Sturmian bounds for H₉⁸⁺ as a centred heptagonal pyramid

Nucleus 1 (charge 1) is at (0,0,0); nuclei 2–8 (charge 1) are at height z = 0, 1.5 from the z axis, at azimuths 0°, 360/7°, …, 2160/7°; nucleus 9 (charge 1) is at (0,0,1.8). They are held fixed. An electron in ℝ³, at distances r₁, …, r₉ from them, has H = −½Δ − 1/r₁ − … − 1/r₉ in atomic units. We enclose its ground energy E.

Bounds are rounded outwards (lower ones down, upper ones up), and the ratios Mv/v up for E's lower bound and down for its upper one. Gaps and percentages of −E come from the printed bounds.

The point group C₇v makes the sites within {2–8} equivalent. The table gives the distances Rᵢⱼ, the potential of the other charges Zⱼ, and ⟨H⟩ (rounded up) in each nucleus's own 1s orbital. Distances, overlaps and matrices are shown rounded, but used unrounded.
site | to 1 | to 2–8 | to 9 | Σ Zⱼ/Rᵢⱼ | 1s energy
1 | – | 1.5 (×7) | 1.8 | 5.22 | −5.09
2 | 1.5 | 1.30 (×2), 2.35 (×2), 2.92 (×2) | 2.34 | 4.17 | −4.27
9 | 1.8 | 2.34 (×7) | – | 3.54 | −3.90
Site 1 gives E ≤ −5.09, and merging all 9 units of charge gives E ≥ −40.5.

In the inner product of −½Δ + k²/2, k/rᵢ = Σₙ Pᵢₙ/n, where Pᵢₙ projects on the n² Sturmians of shell n about site i (hydrogen orbitals, all with exponent k). So H ≥ −k²/2 exactly when K = Σ ZᵢPᵢₙ/n is at most k (Birman–Schwinger). Past shell N, replacing 1/n by 1/(N+1) raises K and gives a lower bound on E, while replacing it by 0 gives an upper bound. As Σₙ Pᵢₙ = 1, either leaves a finite matrix.

For N = 1, K ≤ 4.5 + ½Σ ZᵢPᵢ₁, and that sum's nonzero eigenvalues are those of Mᵢⱼ = S(Rᵢⱼ)Zⱼ, with the overlap S(R) = (1+kR)e^(−kR). For a positive v, the top one lies between the least and greatest (Mv)ᵢ/vᵢ (Collatz–Wielandt). At k = 5.1, S(1.30) = 0.010, S(1.5) = 0.0041, S(1.8) = 0.0010 and the rest are under 0.0005. With v = 1 the greatest ratio is 1.030. So K ≤ 4.5 + 1.030/2 ≤ 5.1, and E ≥ −13.005.
For the upper bound, K ≥ Σ ZᵢPᵢ₁. At k = 1.95, S(1.30) = 0.280, S(1.5) = 0.211, S(1.8) = 0.135, S(2.34) = 0.058, S(2.35) = 0.058 and S(2.92) = 0.022. Here are M, with its columns summed over equivalent sites, and a v:
M | 1 | 2–8 | 9 | v | Mv/v
1 | 1 | 1.474 | 0.135 | 3 | 2.027
2 | 0.211 | 1.719 | 0.058 | 2 | 2.063
9 | 0.135 | 0.404 | 1 | 1 | 2.212
So K reaches 2.027 ≥ 1.95, and E ≤ −1.90125.

More shells, with k tuned, give these bounds in interval arithmetic. Only functions invariant under C₇v are needed, as the ground state is positive.
N | functions | tail 9/(N+1) | lower | upper | gap/(−E) | time
1 | 3 | 9/2 | −12.6 | −1.9 | 191% | 20 ms
2 | 10 | 3 | −7.19 | −3.23 | 71% | 50 ms
3 | 22 | 9/4 | −5.92 | −4.36 | 28% | 40 ms
4 | 40 | 9/5 | −5.68 | −5.17 | 9.1% | 20 ms
6 | 98 | 9/7 | −5.619 | −5.576 | 0.77% | 40 ms
8 | 194 | 1 | −5.611 | −5.593 | 0.32% | 80 ms
12 | 550 | 9/13 | −5.6061 | −5.6009 | 0.093% | 0.5 s
16 | 1184 | 9/17 | −5.6051 | −5.6028 | 0.041% | 2.4 s
19 | 1896 | 9/20 | −5.6048 | −5.6034 | 0.025% | 7.2 s
From N = 12 to 19 the gap falls like N^−2.9. The upper bound passes site 1's −5.09 by N = 4. An uncertified Ritz calculation in 423 Gaussians gives −5.6042.

A cut only misprices the weight beyond it. Here, uncertified, are the N = 19 trial state's weights ⟨Pᵢₙ⟩ in percent, the Gaussians' ⟨1/rᵢ⟩ = −∂E/∂Zᵢ, and the same derivative of the N = 2 lower bound.
site | n=1 | 2 | 3 | 4 | 5 | 6 | n>6 | ⟨1/rᵢ⟩ | at N=2
1 | 39.1 | 39.4 | 17.4 | 3.0 | 0.6 | 0.1 | 0.4 | 1.29 | 1.71
2 | 5.3 | 16.5 | 30.3 | 29.2 | 13.6 | 3.1 | 2.0 | 0.679 | 1.35
9 | 1.3 | 7.2 | 24.1 | 39.2 | 23.9 | 2.1 | 2.2 | 0.554 | 1.09
So ⟨−½Δ⟩ ≈ −5.604 + 1.29 + 7×0.679 + 0.554 ≈ 0.99. Cutting only some sites from 12 shells to 2 drops the lower bound from −5.607 to −6.660 for {2–8} (19% of −E), −5.764 for {9} (2.8%) and −5.616 for {1} (0.16%).

Taking one nucleus away, with the others fixed, releases its repulsion less the rise in E:
removed | N | new E | repulsion lost | net energy released
1 | 16 | [−4.5155, −4.5129] | [5.2222, 5.2223] | [4.1303, 4.1344]
2 | 8 | [−5.008, −4.992] | [4.1664, 4.1665] | [3.553, 3.572]
9 | 16 | [−5.0729, −5.0708] | [3.5430, 3.5431] | [3.0090, 3.0126]
Losing nucleus 1 provably releases most among these.